A ferromagnet with one antiferromagnetic bond on a graph of eight sites and ten bonds

For spins ½, Dᵢⱼ = 1/4 − Sᵢ·Sⱼ projects a pair on its singlet. Up to which K is the polarized state, of energy 0, a ground state?
  (a) H = D₁₃ + D₂₄ + 3D₂₅ + D₃₆ + 3D₃₇ + D₄₇ + D₅₆ + D₅₈ + D₇₈ − K·D₁₂
  (b) H = D₁₂ + D₁₃ + 2D₂₄ + D₂₅ + 2D₃₆ + 3D₃₇ + 2D₄₇ + 2D₅₆ + D₅₈ − K·D₇₈
  (c) H = D₁₂ + D₁₃ + D₂₄ + D₂₅ + D₃₆ + D₃₇ + D₄₇ + D₅₈ + D₇₈ − K·D₅₆
  (d) H = D₁₂ + D₁₃ + D₂₄ + D₃₆ + 3D₃₇ + D₄₇ + D₅₆ + D₅₈ + D₇₈ − K·D₂₅

Bounds are rounded outwards (lower ones down, upper ones up).

(a) By the octopus inequality of Caputo, Liggett and Richthammer, a star of positive couplings obeys Σᵢ JᵢDₖᵢ ≥ Σ JᵢJⱼDᵢⱼ/ΣJ, summed over the pairs of its ends, just as a star of conductances equals a mesh. Remove sites 4, 6, 8, 3, 5 and 7 in turn:
  D₂₄ + D₄₇ ≥ (1/2)D₂₇
  D₃₆ + D₅₆ ≥ (1/2)D₃₅
  D₅₈ + D₇₈ ≥ (1/2)D₅₇
  D₁₃ + (1/2)D₃₅ + 3D₃₇ ≥ (1/9)D₁₅ + (2/3)D₁₇ + (1/3)D₅₇, making (5/6)D₅₇
  (1/9)D₁₅ + 3D₂₅ + (5/6)D₅₇ ≥ (6/71)D₁₂ + (5/213)D₁₇ + (45/71)D₂₇, making (49/71)D₁₇ and (161/142)D₂₇
  (49/71)D₁₇ + (161/142)D₂₇ ≥ (1127/2627)D₁₂, making (19/37)D₁₂
So H ≥ (19/37 − K)D₁₂, whatever the number of flipped spins.

One flipped spin with amplitudes cᵢ has 2⟨ψ|Dᵢⱼ|ψ⟩ = (cᵢ − cⱼ)². Take the network's voltages, in reverse order: c₁ = 37, c₂ = 0,
  c₇ = (23c₂ + 14c₁)/37 = 14
  c₅ = (54c₂ + 15c₇ + 2c₁)/71 = 4
  c₃ = (2c₁ + 6c₇ + c₅)/9 = 18
  c₈ = (c₅ + c₇)/2 = 9
  c₆ = (c₃ + c₅)/2 = 11
  c₄ = (c₂ + c₇)/2 = 7
Then 2⟨ψ|H|ψ⟩ = 19² + 7² + 3·4² + 7² + 3·4² + 7² + 7² + 5² + 5² − 37²K = 703 − 1369K. The threshold is exactly K = 19/37 ≈ 0.5135.

Subtracting the mean of c leaves this unchanged, and makes the squared norm 2156 − 100²/8 = 906. At K = 1, then, the ground-state energy is at least 19/37 − 1 = −18/37 ≥ −0.4865 and at most (703 − 1369)/(2·906) = −111/302 ≤ −0.3675. Numerically (uncertified) it is −0.383.

(b) Remove sites 1, 4, 6, 2, 3 and 5 in turn:
  D₁₂ + D₁₃ ≥ (1/2)D₂₃
  2D₂₄ + 2D₄₇ ≥ D₂₇
  2D₃₆ + 2D₅₆ ≥ D₃₅
  (1/2)D₂₃ + D₂₅ + D₂₇ ≥ (1/5)D₃₅ + (1/5)D₃₇ + (2/5)D₅₇, making (6/5)D₃₅ and (16/5)D₃₇
  (6/5)D₃₅ + (16/5)D₃₇ ≥ (48/55)D₅₇, making (14/11)D₅₇
  (14/11)D₅₇ + D₅₈ ≥ (14/25)D₇₈
So H ≥ (14/25 − K)D₇₈.

The voltages are c₇ = 50, c₈ = 0,
  c₅ = (11c₈ + 14c₇)/25 = 28
  c₃ = (8c₇ + 3c₅)/11 = 44
  c₂ = (2c₅ + c₃ + 2c₇)/5 = 40
  c₆ = (c₃ + c₅)/2 = 36
  c₄ = (c₂ + c₇)/2 = 45
  c₁ = (c₂ + c₃)/2 = 42
Then 2⟨ψ|H|ψ⟩ = 2² + 2² + 2·5² + 12² + 2·8² + 3·6² + 2·5² + 2·8² + 28² − 50²K = 1400 − 2500K. The threshold is exactly K = 14/25 = 0.56.

The squared norm becomes 11905 − 285²/8 = 14015/8. At K = 1, then, the ground-state energy is at least 14/25 − 1 = −0.44 and at most (1400 − 2500)/(2·(14015/8)) = −880/2803 ≤ −0.3139. Numerically it is −0.329.

(c) Remove sites 1, 4, 8, 2, 7 and 3 in turn:
  D₁₂ + D₁₃ ≥ (1/2)D₂₃
  D₂₄ + D₄₇ ≥ (1/2)D₂₇
  D₅₈ + D₇₈ ≥ (1/2)D₅₇
  (1/2)D₂₃ + D₂₅ + (1/2)D₂₇ ≥ (1/4)D₃₅ + (1/8)D₃₇ + (1/4)D₅₇, making (9/8)D₃₇ and (3/4)D₅₇
  (9/8)D₃₇ + (3/4)D₅₇ ≥ (9/20)D₃₅, making (7/10)D₃₅
  (7/10)D₃₅ + D₃₆ ≥ (7/17)D₅₆
So H ≥ (7/17 − K)D₅₆.

The voltages are c₅ = 17, c₆ = 0,
  c₃ = (10c₆ + 7c₅)/17 = 7
  c₇ = (3c₃ + 2c₅)/5 = 11
  c₂ = (2c₅ + c₃ + c₇)/4 = 13
  c₈ = (c₅ + c₇)/2 = 14
  c₄ = (c₂ + c₇)/2 = 12
  c₁ = (c₂ + c₃)/2 = 10
Then 2⟨ψ|H|ψ⟩ = 3² + 3² + 1² + 4² + 7² + 4² + 1² + 3² + 3² − 17²K = 119 − 289K. The threshold is exactly K = 7/17 ≈ 0.4118.

The squared norm becomes 1068 − 84²/8 = 186. At K = 1, then, the ground-state energy is at least 7/17 − 1 = −10/17 ≥ −0.5883 and at most (119 − 289)/(2·186) = −85/186 ≤ −0.4569. Numerically it is −0.491.

(d) Remove sites 1, 4, 6, 8, 3 and 7 in turn:
  D₁₂ + D₁₃ ≥ (1/2)D₂₃
  D₂₄ + D₄₇ ≥ (1/2)D₂₇
  D₃₆ + D₅₆ ≥ (1/2)D₃₅
  D₅₈ + D₇₈ ≥ (1/2)D₅₇
  (1/2)D₂₃ + (1/2)D₃₅ + 3D₃₇ ≥ (1/16)D₂₅ + (3/8)D₂₇ + (3/8)D₅₇, making (7/8)D₂₇ and (7/8)D₅₇
  (7/8)D₂₇ + (7/8)D₅₇ ≥ (7/16)D₂₅, making (1/2)D₂₅
So H ≥ (1/2 − K)D₂₅.

The voltages are c₂ = 4, c₅ = 0,
  c₇ = (c₂ + c₅)/2 = 2
  c₃ = (6c₇ + c₂ + c₅)/8 = 2
  c₈ = (c₅ + c₇)/2 = 1
  c₆ = (c₃ + c₅)/2 = 1
  c₄ = (c₂ + c₇)/2 = 3
  c₁ = (c₂ + c₃)/2 = 3
Then 2⟨ψ|H|ψ⟩ = 1² + 1² + 1² + 1² + 1² + 1² + 1² + 1² − 4²K = 8 − 16K. The threshold is exactly K = 1/2 = 0.5.

The squared norm becomes 44 − 16²/8 = 12. At K = 1, then, the ground-state energy is at least 1/2 − 1 = −1/2 = −0.5 and at most (8 − 16)/(2·12) = −1/3 ≤ −0.3333. Numerically it is −0.366.